A characteristic polynomial for two bosons and an impurity on a tetrahedron

The bonds ⟨ij⟩ are 1–2, 1–3, 1–4, 2–3, 2–4, 3–4. Two bosons hop with amplitude −t and an impurity with −t′. Two bosons on one site have energy U, and each boson on the impurity's site adds V. Enclose the lowest eigenvalue E₀ for
  (a) t = 3; t′ = 1; U = −8; V = 1
  (b) t = 2; t′ = 3; U = 8; V = −4
  (c) t = 1; t′ = 1; U = −2; V = −4

Bounds are rounded outwards (lower ones down, upper ones up). Percentages come from the rounded numbers as printed.

(a) Let ψ depend on the particles' sites, in the order named. No off-diagonal element is positive, so by Perron–Frobenius some ground state is nonnegative and has every symmetry. Up to the site permutations (1 2 3 4) and (1 2), and exchanging the bosons, the amplitudes (with their weights) are ψ₁ on [1,1,1] (4), ψ₂ on [1,1,2] (12), ψ₃ on [1,2,1] (24), ψ₄ on [1,2,3] (24). The weight w counts the configurations that share an amplitude. H is symmetric for the squared norm Σ wψ², and ⟨H⟩ = Σ wψ(Hψ)/Σ wψ². On the amplitudes, H acts as
  (Hψ)₁ = −6ψ₁ − 3ψ₂ − 18ψ₃
  (Hψ)₂ = −ψ₁ − 10ψ₂ − 6ψ₃ − 12ψ₄
  (Hψ)₃ = −3ψ₁ − 3ψ₂ − 6ψ₃ − 8ψ₄
  (Hψ)₄ = −6ψ₂ − 8ψ₃ − 7ψ₄
The sums of the principal minors, size by size, are −6 − 10 − 6 − 7 = −29; 57 − 18 + 42 + 42 − 2 − 22 = 99; 198 + 33 + 510 + 202 = 943; −2010. So q(x) = det(x − H) = x⁴ + 29x³ + 99x² − 943x − 2010 = (x − 5)(x³ + 34x² + 269x + 402).

Expand about a whole number just below the spectrum: q(−24 + u) = u⁴ − 67u³ + 1467u² − 10879u + 8526. The roots u are real because H is Hermitian, and positive because the signs alternate. With cₖ the coefficient of uᵏ, Σ 1/u = −c₁/c₀ and Σ 1/u² = (c₁² − 2c₀c₂)/c₀², and each sum exceeds the term of the lowest root. Σ 1/u = 10879/8526 gives E₀ ≥ −23.2163 (Newton's step), and Σ 1/u² = (10879² − 2·8526·1467)/8526² gives E₀ ≥ −24 + 8526/√93337357 ≥ −23.1175. The quotient of the sums is a weighted mean of the roots, so E₀ ≤ −24 + 10879·8526/93337357 ≤ −23.0062. The trial state ψ = (5, 6, 4, 4) has Hψ = (−120, −137, −89, −96) and ⟨H⟩ = (−2400 − 9864 − 8544 − 9216)/(100 + 432 + 384 + 384) = −7506/325 ≤ −23.0953.

Hence −23.1175 ≤ E₀ ≤ −23.0953, a gap of 0.15% of the trial energy's depth below the best unsymmetrized configuration (at −8). Numerically (uncertified) E₀ ≈ −23.1149, so the upper bound has 88% of the slack.

(b) Now
  (Hψ)₁ = −9ψ₂ − 12ψ₃
  (Hψ)₂ = −3ψ₁ + 2ψ₂ − 4ψ₃ − 8ψ₄
  (Hψ)₃ = −2ψ₁ − 2ψ₂ − 11ψ₃ − 10ψ₄
  (Hψ)₄ = −4ψ₂ − 10ψ₃ − 7ψ₄
The minors add to 2 − 11 − 7 = −16; −27 − 24 − 30 − 46 − 23 = −150; 105 + 189 + 168 + 42 = 504; −147. So q(x) = x⁴ + 16x³ − 150x² − 504x − 147.

Now q(−22 + u) = u⁴ − 72u³ + 1698u² − 13264u + 2229. Σ 1/u = 13264/2229 gives E₀ ≥ −21.8320, and Σ 1/u² = (13264² − 2·2229·1698)/2229² gives E₀ ≥ −22 + 2229/√168364012 ≥ −21.8283. Their quotient gives E₀ ≤ −22 + 13264·2229/168364012 ≤ −21.8243. The trial state ψ = (5, 4, 7, 6) has Hψ = (−120, −83, −155, −128) and ⟨H⟩ = (−2400 − 3984 − 26040 − 18432)/(100 + 192 + 1176 + 864) ≤ −21.8078.

Hence −21.8283 ≤ E₀ ≤ −21.8243, a gap of 0.022% of the upper bound's depth below the best unsymmetrized configuration (at −4). Numerically E₀ ≈ −21.82820, so the upper bound has 98% of the slack.

(c) Now
  (Hψ)₁ = −10ψ₁ − 3ψ₂ − 6ψ₃
  (Hψ)₂ = −ψ₁ − 4ψ₂ − 2ψ₃ − 4ψ₄
  (Hψ)₃ = −ψ₁ − ψ₂ − 7ψ₃ − 4ψ₄
  (Hψ)₄ = −2ψ₂ − 4ψ₃ − 3ψ₄
The minors add to −10 − 4 − 7 − 3 = −24; 37 + 64 + 30 + 26 + 4 + 5 = 166; −227 − 31 − 32 + 10 = −280; −199. So q(x) = x⁴ + 24x³ + 166x² + 280x − 199.

Now q(−13 + u) = u⁴ − 28u³ + 244u² − 656u + 48. Σ 1/u = 41/3 gives E₀ ≥ −12.9269, and Σ 1/u² = (656² − 2·48·244)/48² gives E₀ ≥ −13 + 48/√406912 ≥ −12.9248. Their quotient gives E₀ ≤ −13 + 656·48/406912 ≤ −12.9226. The trial state ψ = (11, 3, 4, 2) has Hψ = (−143, −39, −50, −28) and ⟨H⟩ = (−6292 − 1404 − 4800 − 1344)/(484 + 108 + 384 + 96) = −865/67 ≤ −12.9104.

Hence −12.9248 ≤ E₀ ≤ −12.9226, a gap of 0.075% of the upper bound's depth below the best unsymmetrized configuration (at −10). Numerically E₀ ≈ −12.92474, so the upper bound has 97% of the slack.